Eight strictly correlated electrons in a Gaussian cloud with a Gaussian core

In continuous three-dimensional space, eight electrons have a density ρ that is the sum of a part ∝ exp(−r²), holding 1, and a part ∝ exp(−r²/25), holding 7. Pairs at distance d repel with w = exp(−d/5)/d. V is the least mean repulsion of any plan, a joint distribution of the 8 positions with density ρ.

Bounds on V are rounded outwards (lower ones down, upper ones up), and percentages come from the printed numbers unless stated otherwise.

A first bound uses only ∫r²ρ = 1·1.5 + 7·37.5 = 264. As Σ_{i<j} d² = 8Σ|r_i|² − |Σr_i|², the mean d² of the 28 pairs is at most (2/7)·264 ≈ 75.4, and since w is falling and convex in d², V is at least 28 times w at that d²: V ≥ 0.56.

Upper bounds. The mean number N(r) within r is 1, 2, … at r = 1.60, 3.10, 4.13, 5.01, 5.88, 6.88, 8.24. Cut ρ into 1600 thin shells of equal weight, deal them into 200 equally likely configurations, optimize each one's angles and rotate it at random. Placing electrons at N(r) = t, 1 + t, 2 + t, … for 0 < t < 1 gives V ≤ 1.11889, the zigzag t, 2 − t, 2 + t, 4 − t, 4 + t, … gives 1.09076, and annealing the deal gives 1.08968 (9 s).

Lower bounds. Suppose w ≥ g = u(r) + u(r′) + Σ_{l≤L} K_l(r, r′) P_l(cos θ) at all radii and mutual angles θ, where each kernel K_l is positive semidefinite. Summed over all pairs and self-pairs, its term is a sum of squared multipole moments, which average at least those of ρ (zero for l > 0). So V ≥ 7∫ρu + ½∬ρρK₀ − ½Σ∫ρK_l(r, r). A semidefinite program finds g in 18 radial splines, and interval arithmetic checks it everywhere, lowering it slightly where needed. Gaps to the best plan are relative to its repulsion:
L | unknowns | V ≥ | gap | time | g at r = r′ = 5
0 | 171 | 0.69148 | 37% | 4 s | 0.0135
1 | 342 | 1.04397 | 4.2% | 11 s | 0.0331 + 0.0283 cos θ
2 | 513 | 1.08804 | 0.15% | 13 s | 0.0411 + 0.0409 cos θ + 0.0134 P₂
3 | 684 | 1.08883 | 0.078% | 12 s | 0.0422 + 0.0431 cos θ + 0.0157 P₂ + 0.0012 P₃
4 | 855 | no gain | 0.078% | 15 s | 0.0422 + 0.0432 cos θ + 0.0157 P₂ + 0.0012 P₃
Terms of g under 0.00005 in size are left out.

So 1.08883 ≤ V ≤ 1.08968. What follows is uncertified. In the best plan, multipole fluctuations account for 7% of the unrounded gap (l = 0), 8% (l = 1), 7% (l = 2) and 9% (l = 3). The rest is any other l, w − g on the plan's pairs, and discretization.

The bound's derivative approximates the Kantorovich potential v = δV/δρ; a trap −v would balance the repulsion. The last three columns are averages over the best plan, for an electron at r and for the count within r:
r | N(r) | ρ | v − v(11) | outward force | distance to nearest neighbour | count's variance
0.69 | 0.20 | 0.12 | 0.689 | 0.078 | 3.6 | 0.16
1.1 | 0.56 | 0.063 | 0.653 | 0.10 | 3.3 | 0.25
2.2 | 1.38 | 0.0097 | 0.523 | 0.13 | 3.4 | 0.26
3.2 | 2.09 | 0.0067 | 0.402 | 0.11 | 3.7 | 0.43
4 | 2.86 | 0.0053 | 0.318 | 0.096 | 4.3 | 0.46
4.7 | 3.65 | 0.0042 | 0.256 | 0.081 | 4.8 | 0.23
5.3 | 4.34 | 0.0033 | 0.211 | 0.070 | 5.5 | 0.36
6 | 5.13 | 0.0024 | 0.167 | 0.058 | 5.8 | 0.33
6.8 | 5.93 | 0.0016 | 0.125 | 0.047 | 6.4 | 0.49
7.7 | 6.66 | 0.00094 | 0.0863 | 0.038 | 6.7 | 0.30
9.1 | 7.41 | 0.00037 | 0.0408 | 0.028 | 7.5 | 0.24
11 | 7.85 | 8.0×10⁻⁵ | 0 | 0.017 | 9.5 | 0.13

How closely the rounded series for g follow w at r = r′ = 5 (rounded and not yet lowered, they can slightly exceed it):
θ | w | L = 1 | L = 2 | L = 4
15° | 0.5901 | 0.0604 | 0.0927 | 0.0990
30° | 0.2302 | 0.0576 | 0.0849 | 0.0898
45° | 0.1216 | 0.0531 | 0.0734 | 0.0765
60° | 0.0736 | 0.0473 | 0.0599 | 0.0613
75° | 0.0486 | 0.0404 | 0.0463 | 0.0467
90° | 0.0344 | 0.0331 | 0.0344 | 0.0344
105° | 0.0258 | 0.0258 | 0.0252 | 0.0252
120° | 0.0204 | 0.0190 | 0.0190 | 0.0192
150° | 0.0150 | 0.0086 | 0.0141 | 0.0142
180° | 0.0135 | 0.0048 | 0.0136 | 0.0135

Each program's dual is a relaxed pair distribution. In any plan 8 + 2⟨Σ_{i<j} P_l(cos θ)⟩ is a mean square, but these distributions need to keep it nonnegative only for l ≤ L:
l | L = 1 | L = 2 | L = 4 | plan
1 | 0.8 | 0.2 | 0.1 | 0.1
2 | −15 | 2.9 | 2.8 | 2.8
3 | 16 | −4 | 0.4 | 0.1
4 | 22 | 28 | 25 | 25
5 | −0.9 | −1.4 | 2.0 | 1.0
6 | 1.8 | 12 | 9 | 9

Some of the plan's configurations, as radii and angles from the outermost, with their repulsion before rounding:
11 at 0°, 6.4 at 131°, 6.1 at 126°, 6.0 at 124°, 3.7 at 65°, 3.6 at 63°, 3.4 at 57°, 0.53 at 177°: repulsion 1.08
10 at 0°, 6.9 at 134°, 6.9 at 132°, 5.8 at 108°, 4.2 at 81°, 3.1 at 56°, 3.0 at 55°, 0.82 at 177°: repulsion 1.09
9.4 at 0°, 7.4 at 153°, 6.8 at 114°, 5.5 at 99°, 4.6 at 88°, 3.5 at 71°, 2.3 at 37°, 1.0 at 179°: repulsion 1.09
8.8 at 0°, 7.8 at 168°, 6.0 at 99°, 5.6 at 96°, 4.5 at 87°, 4.2 at 84°, 1.9 at 18°, 1.2 at 178°: repulsion 1.10
8.4 at 0°, 8.2 at 173°, 5.6 at 93°, 5.6 at 93°, 4.6 at 88°, 4.5 at 87°, 1.6 at 11°, 1.5 at 177°: repulsion 1.10